Temple's bound by hand for the lowest Pᵉ level of charges −1, −2, +4 with masses 4, 1, ∞

Particles 1, 2 and 3 have charges −1, −2, +4 and masses 4, 1, ∞, and move in continuous space. With ħ = 1,
H = p₁²/8 + p₂²/2 − 4/r₁ − 8/r₂ + 2/r₁₂,
where r₁ and r₂ are measured from particle 3.
The Pᵉ sector has L = 1 and even parity. It has no s orbitals, so its continuum starts at E∞ = −8, the 2p energy of the pair (1, 3). The pair (2, 3) has the same energy. Enclose its lowest level E₁ with a single exponential, relative to the binding energy B = E∞ − E₁.

Bounds are rounded outwards (lower ones down, upper ones up). Gaps and the final percentages come from the printed numbers.

The next level. Removing the positive term 2/r₁₂ lowers the first levels to −16 (2p2p), −104/9 (2p3p), −104/9 (3p2p) and −10 (2p4p). On 2p2p, 2p3p and 3p2p, r₁₂ has the matrix D ≈ [0.7086, −0.2030, −0.06087; −0.2030, 1.601, −0.01110; −0.06087, −0.01110, 1.019], and by Cauchy–Schwarz 1/r₁₂ is at least the operator that is D⁻¹ on them and 0 elsewhere (Bazley's projection). Adding 2D⁻¹ to their energies gives [−13.055, 0.375, 0.180; 0.375, −10.259, 0.037; 0.180, 0.037, −9.582], with eigenvalues −13.113, −10.215 and −9.568. 2p4p and the higher states stay put, so, rounding down, E₂ ≥ −10.22. With no level in between, (H − E₁)(H + 10.22) ≥ 0, which is Temple's E₁ ≥ ⟨H⟩ − σ²/(−10.22 − ⟨H⟩) for a state with ⟨H⟩ < −10.22 and variance σ².

An uncorrelated function. Take φ = A exp(−7.8r₁ − 3.4r₂), with wⱼ = xⱼ + iyⱼ, A = w₁z₂ − z₁w₂ and θᵢ the angle at particle i:
Hφ/φ = −13.385 − 0.1/r₁ − 1.2/r₂ + 2/r₁₂.
Here ⟨1/r₁⟩ = 3.9, ⟨1/r₂⟩ = 1.7 and ⟨1/r₁₂⟩ ≈ 1.48715, so ⟨H⟩ ≈ −13.38500 − 0.39000 − 2.04000 + 2.97430 = −12.8407. Also ⟨1/r₁₂²⟩ ≈ 2.79592, ⟨1/r₁²⟩ = 20.28, ⟨1/(r₁r₁₂)⟩ ≈ 6.03167, ⟨1/r₂²⟩ = 289/75 and ⟨1/(r₂r₁₂)⟩ ≈ 3.05992. The covariances of 1/r₁, 1/r₂ and 1/r₁₂ are
[5.07, 0, 0.232; 0, 0.963, 0.532; 0.232, 0.532, 0.584].
Weighted by the coefficients in Hφ/φ, the diagonal gives 0.05 + 1.39 + 2.34 and the cross terms −2.65, so σ² ≈ 1.13. Subtracting 1.13/2.6207 gives −13.272 ≤ E₁ ≤ −12.8407.

A correlated function. Take φ = A exp(−8r₁ − 3.8r₂ + 0.5r₁₂):
Hφ/φ = −15.37625 − 0.4/r₂ + 0.75/r₁₂ + cos θ₁ + 1.9 cos θ₂.
Here ⟨1/r₂⟩ ≈ 1.6793, ⟨1/r₁₂⟩ ≈ 1.4273, ⟨cos θ₁⟩ ≈ 0.41933 and ⟨cos θ₂⟩ ≈ 0.88279, so ⟨H⟩ ≈ −15.37625 − 0.67172 + 1.07048 + 0.41933 + 1.67730 = −12.88086, which rounds up to −12.8808. The covariances of 1/r₂, 1/r₁₂, cos θ₁ and cos θ₂ are
[0.9720, 0.5123, 0.1281, −0.09585; 0.5123, 0.5257, −0.02876, −0.06055; 0.1281, −0.02876, 0.1634, −0.01514; −0.09585, −0.06055, −0.01514, 0.02720].
Weighted by the coefficients in Hφ/φ, the diagonal gives 0.1555 + 0.2957 + 0.1634 + 0.0982 and the cross terms −0.5374, so σ² ≈ 0.1754. Subtracting 0.1754/2.6608 gives −12.9468 ≤ E₁ ≤ −12.8808.

For scale, a separate calculation with 126 Hylleraas terms gives −12.895304 ≤ E₁ ≤ −12.895292, whose upper end gives B ≈ 4.90. These are several choices of exp(−αr₁ − βr₂ + γr₁₂), some tuned on a coarse grid:
choice | α, β, γ | E₁ ≤ | σ² | E₁ ≥ | gap/B
hydrogenic | 8, 4, 0 | −12.6090 | 2.958 | −13.848 | 0.25
tuned for ⟨H⟩ at γ = 0 | 7.6, 3.4, 0 | −12.8421 | 1.191 | −13.297 | 0.093
tuned for Temple at γ = 0 | 7.8, 3.4, 0 | −12.8407 | 1.13 | −13.272 | 0.088
tuned for ⟨H⟩ | 7.8, 3.6, 0.35 | −12.8841 | 0.283 | −12.9904 | 0.022
tuned for Temple | 8, 3.8, 0.5 | −12.8808 | 0.1754 | −12.9468 | 0.013
exact cusps | 8, 4, 0.8 | −12.85279 | 0.5251 | −13.0523 | 0.041

One more term, ψ = (1 + t f) A exp(−8r₁ − 3.8r₂ + 0.5r₁₂), with t chosen for the lower bound:
f | t | E₁ ≤ | σ² | E₁ ≥ | gap/B
r₁₂² | −0.056 | −12.8734 | 0.1737 | −12.9389 | 0.013
r₁r₂ cos θ₃ | 0.2 | −12.8856 | 0.1197 | −12.9306 | 0.0092
(r₁ − r₂)² | 0.074 | −12.8818 | 0.156 | −12.9405 | 0.012
r₁r₂ | −0.075 | −12.87838 | 0.1757 | −12.9445 | 0.013
r₂ | −0.05 | −12.87776 | 0.1775 | −12.9446 | 0.014
The table leaves out f = r₁₂, r₁, r₂² and (r₁₂ − r₂), each of which removes under 3% of the lower bound's error. For f = r₁r₂ cos θ₃, in Lehmann's form, E₁ ≥ −10.22 + ‖(H + 10.22)ψ‖²/⟨ψ|H + 10.22|ψ⟩ ≈ −10.22 − (7.256 − 0.5174t + 0.7920t²)/(2.661 − 0.03235t − 0.1023t²), which at t = 0.2 is at least −12.9306.

Measured from −12.895292, that function's upper bound is 0.20% of B higher and its lower bound 0.72% lower, against 63% without repulsion. Bazley's small matrix itself gives E₁ ≥ −13.12, which is 4.6% lower.